Width of the third band of the optical superlattice −cos 2x − 1.5 cos 6x − 2 cos 8x

An atom on the infinite line has H = −d²/dx² + V with V = −cos 2x − 1.5 cos 6x − 2 cos 8x, of period π, in recoil units. Bound the width of band 3, counting the lowest as 1.

Bounds are rounded outwards (lower ones down, upper ones up). Percentages, and bounds on the width for this V, come from the printed numbers.

V is even, so by Floquet theory gap n lies between the levels aₙ and bₙ that grow out of cos nx and sin nx. Band 3 runs from max(a₂, b₂) to min(a₃, b₃), and bounding all four as below shows that these are a₂ and a₃. Adding the amplitudes gives V ≥ v = −4.5.

a₂ is the second level among 1, cos 2x, cos 4x, …, where
V × 1 = −cos 2x − 1.5 cos 6x − 2 cos 8x
V cos 2x = −0.5 − 1.25 cos 4x − cos 6x − 0.75 cos 8x − cos 10x
V cos 4x = −1.25 cos 2x − cos 4x − 0.5 cos 6x − 0.75 cos 10x − cos 12x
Twice the mean of f(H − E)g, for f and g up to cos 4x, is the matrix

  [−2E, −1, 0]
  [−1, 4 − E, −1.25]
  [0, −1.25, 15 − E]

At E = 3.984 its pivots in Gaussian elimination (exact in sign) are −7.97, 0.142 and −0.0262. As two are negative, min–max gives a₂ < 3.984. On the omitted waves H − E ≥ q² + v − E, where q ≥ 6 is the wave number. So the Schur complement is at least the matrix minus Σ uuᵀ/(q² + v − E), with u each wave's column of couplings. For the lower bound take E = 3.941:

omitted | u | denominator
cos 6x | (−1.5, −1, −0.5) | 36 − 4.5 − 3.941 = 27.559
cos 8x | (−2, −0.75, 0) | 64 − 4.5 − 3.941 = 55.559
cos 10x | (0, −1, −0.75) | 100 − 4.5 − 3.941 = 91.559
cos 12x | (0, 0, −1) | 144 − 4.5 − 3.941 = 135.559

The entries that change are
(1, 1): −7.882 − 2.25/27.559 − 4/55.559 ≈ −8.035639
(1, 2): −1 − 1.5/27.559 − 1.5/55.559 ≈ −1.081427
(1, 3): 0 − 0.75/27.559 ≈ −0.027214
(2, 2): 0.059 − 1/27.559 − 0.5625/55.559 − 1/91.559 ≈ 0.001668
(2, 3): −1.25 − 0.5/27.559 − 0.75/91.559 ≈ −1.276334
(3, 3): 11.059 − 0.25/27.559 − 0.5625/91.559 − 1/135.559 ≈ 11.036408

The pivots become −8.04, 0.147 and 0.0335. As only one is negative, a₂ ≥ 3.941.

a₃ is the second level among cos x, cos 3x, cos 5x, …, where
V cos x = −0.5 cos x − 0.5 cos 3x − 0.75 cos 5x − 1.75 cos 7x − cos 9x
V cos 3x = −0.5 cos x − 0.75 cos 3x − 1.5 cos 5x − 0.75 cos 9x − cos 11x
V cos 5x = −0.75 cos x − 1.5 cos 3x − 0.5 cos 7x − 0.75 cos 11x − cos 13x
Up to cos 5x the matrix is

  [0.5 − E, −0.5, −0.75]
  [−0.5, 8.25 − E, −1.5]
  [−0.75, −1.5, 25 − E]

At E = 8.159 its pivots are −7.66, 0.124 and −0.115. As two are negative, a₃ < 8.159. For the lower bound take E = 8.141:

omitted | u | denominator
cos 7x | (−1.75, 0, −0.5) | 49 − 4.5 − 8.141 = 36.359
cos 9x | (−1, −0.75, 0) | 81 − 4.5 − 8.141 = 68.359
cos 11x | (0, −1, −0.75) | 121 − 4.5 − 8.141 = 108.359
cos 13x | (0, 0, −1) | 169 − 4.5 − 8.141 = 156.359

The entries that change are
(1, 1): −7.641 − 3.0625/36.359 − 1/68.359 ≈ −7.739858141
(1, 2): −0.5 − 0.75/68.359 ≈ −0.510971489
(1, 3): −0.75 − 0.875/36.359 ≈ −0.774065568
(2, 2): 0.109 − 0.5625/68.359 − 1/108.359 ≈ 0.091542801
(2, 3): −1.5 − 0.75/108.359 ≈ −1.506921437
(3, 3): 16.859 − 0.25/36.359 − 0.5625/108.359 − 1/156.359 ≈ 16.840537507

The pivots become −7.74, 0.125 and 6.40×10⁻⁵. As only one is negative, a₃ ≥ 8.141.

So 4.157 ≤ a₃ − a₂ ≤ 4.218. With other numbers of waves in each sector:

waves | a₂ | a₃ | uncertainty/width | time
2 | [3.88, 4.13] | [8.09, 8.29] | 11% | 2 ms
3 | [3.941, 3.984] | [8.141, 8.159] | 1.5% | 2 ms
4 | [3.944, 3.962] | [8.141, 8.158] | 0.83% | 2 ms
5 | [3.944, 3.958] | [8.141, 8.152] | 0.60% | 2 ms
6 | [3.94550, 3.94565] | [8.141769, 8.141821] | 0.0048% | 2 ms
7 | [3.9455048, 3.9455122] | [8.1417706, 8.1417721] | 0.00021% | 2 ms

The width therefore lies in [4.1962584, 4.1962673], about 84% of the free value 9 − 4.

A band's Wannier function is centred on x = 0 if its two edges have the same parity, and on π/2 otherwise (Kohn, Zak). Certified with up to 24 waves, and rounded outwards:

band | bottom | top | centre
1 | a₀ ≥ −0.2036 | a₁ ≤ 0.3605 | 0
2 | b₁ ≥ 1.4288 | b₂ ≤ 3.9442 | 0
3 | a₂ ≥ 3.9455 | a₃ ≤ 8.1418 | 0
4 | b₃ ≥ 9.7515 | a₄ ≤ 15.1207 | π/2
5 | b₄ ≥ 16.9772 | b₅ ≤ 25.0156 | 0

Changing one amplitude:

amplitude of cos 8x | width of band 3
2 | [4.30, 4.31]
0 | [4.27, 4.28]
−1 | [4.24, 4.25]
−2 | [4.19, 4.20]
−4 | [4.06, 4.07]
−6 | [3.89, 3.90]